How much charge puts NaH¹¹⁺'s 1sσ level at −800/9?

An electron in ℝ³ has H = −½Δ − λ(11/r_A + 1/r_B) in atomic units, with A and B fixed 0.3 apart. 1sσ is the lowest level with axial angular momentum 0. We enclose the coupling λ at which its energy is −800/9.

Bounds are rounded outwards (lower ones down, upper ones up), and the denominator ⟨P·WP⟩ is rounded down. Gaps come from the printed bounds.

Put ξ = (r_A+r_B)/0.3, η = (r_B−r_A)/0.3 and ψ = e^(−2ξ)P(ξ,η). Times 2r_Ar_B, the equation becomes LP = λWP, with W = 3.6ξ + 3η ≥ 0.6 and
LP = −(ξ²−1)(P_ξξ − 4P_ξ) − 2ξ(P_ξ − 2P) − (1−η²)(P_ηη − 4P) + 2ηP_η.
L is symmetric for the weight e^(−4ξ), under which ξ and η are independent, with ⟨ξ⟩ = 5/4, ⟨ξ²⟩ = 13/8, ⟨η²⟩ = 1/3, ⟨η⁴⟩ = 1/5, ⟨η⁶⟩ = 1/7, ⟨η⁸⟩ = 1/9, ⟨η¹⁰⟩ = 1/11 and ⟨η¹²⟩ = 1/13.

λ is the lowest eigenvalue of this problem, and Temple's bound needs a floor ρ under the second. The values of 1/λ are the eigenvalues of the attraction relative to −½Δ + 800/9. For one charge Z they are (3/40)Z times 1 (once), 1/2, 1/3, …, from hydrogen's levels at m = 0. By Weyl's inequality, the sum's second is at most A's second plus B's first. So 1/λ₂ ≤ (33/40)(1/2) + (3/40)(1), and ρ = 80/39 will do. Adding the two top ones already gives λ ≥ 10/9.

L acts as
L(1) = 4 + 4ξ − 4η²,
L(η) = 6η + 4ξη − 4η³,
L(η²) = −2 + 10η² + 4ξη² − 4η⁴,
L(η³) = −6η + 16η³ + 4ξη³ − 4η⁵,
L(η⁴) = −12η² + 24η⁴ + 4ξη⁴ − 4η⁶,
so P = 2 + 4η + 4η² + 3η³ + η⁴ has LP = 8ξ + 6η + 16ξη + 20η² + 16ξη² + 32η³ + 12ξη³ + 8η⁴ + 4ξη⁴ − 12η⁵ − 4η⁶ and WP = 7.2ξ + 6η + 14.4ξη + 12η² + 14.4ξη² + 12η³ + 10.8ξη³ + 9η⁴ + 3.6ξη⁴ + 3η⁵.
Then ⟨P·LP⟩/⟨P·WP⟩ ≈ 207.655/175.142, the mean, is between 1.1856 and 1.1857, so λ ≤ 1.1857. The residual f = LP − 1.19WP is
−0.568ξ − 1.14η − 1.136ξη + 5.72η² − 1.136ξη² + 17.72η³ − 0.852ξη³ − 2.71η⁴ − 0.284ξη⁴ − 15.57η⁵ − 4η⁶.
Averaged over η, f² is about 4.057 − 4.810ξ + 2.098ξ², and its exact coefficients give ⟨f²⟩ ≤ 1.46. The variance is at most ⟨f²/W⟩/⟨P·WP⟩, and W ≥ 0.6 puts that under 1.46/(0.6×175.142) ≤ 0.0139. Temple's bound, mean − variance/(ρ − mean), is λ ≥ 1.1856 − 0.0139/(80/39 − 1.1857) ≥ 1.169.

Goerisch's device recovers what W ≥ 0.6 wastes: for any polynomial w, ⟨f²/W⟩ ≤ 2⟨fw⟩ − ⟨Ww²⟩ + ⟨(f−Ww)²⟩/0.6. From 2.44 at w = 0, the best w of degrees (0,1) in ξ and η gives 2.18 (λ ≥ 1.1712), (1,2) gives 1.65 (λ ≥ 1.1747), (1,4) gives 0.637 (λ ≥ 1.1813), (2,6) gives 0.477 (λ ≥ 1.1824) and (4,8) gives 0.468 (λ ≥ 1.1825).

At w = 0, dropping any term but the 2 from 2 + 4η + 4η² + 3η³ + η⁴ leaves only λ ≤ 1.35 without 4η, only λ ≤ 1.32 without 4η², [0.55, 1.22] without 3η³ and [1.06, 1.20] without η⁴.

Lehmann's method maximizes Temple's bound over all P of given degrees in ξ and η, still with ρ = 80/39. The small w has the same degrees as P, and the large w, which the gap refers to, one more in ξ and two more in η. Each row raises whichever degree turns out to help more.
degrees | λ ≥ (small w) | λ ≥ (large w) | λ ≤ | gap/λ | time
(0,0) | none | none | 1.704 | – | 2 ms
(0,1) | 0.420 | 1.082 | 1.298 | 18% | 3 ms
(0,2) | 1.096 | 1.164 | 1.202 | 3.2% | 4 ms
(0,3) | 1.1686 | 1.1803 | 1.1865 | 0.52% | 6 ms
(0,4) | 1.18185 | 1.18422 | 1.18499 | 0.065% | 8 ms
(0,5) | 1.18355 | 1.18472 | 1.18491 | 0.016% | 10 ms
(1,5) | 1.184708 | 1.184798 | 1.184838 | 0.0034% | 30 ms
(1,6) | 1.1847901 | 1.1848276 | 1.1848348 | 0.00061% | 70 ms
(2,6) | 1.1848280 | 1.1848321 | 1.1848338 | 0.00014% | 0.2 s

By scaling, charges 11 and 1 at the distance 0.3λ have the energy (−800/9)/λ². By the virial theorem, distance times energy falls as they part, so NaH¹¹⁺ at 0.3 has 1sσ above (−800/9)/1.184832 ≥ −75.03.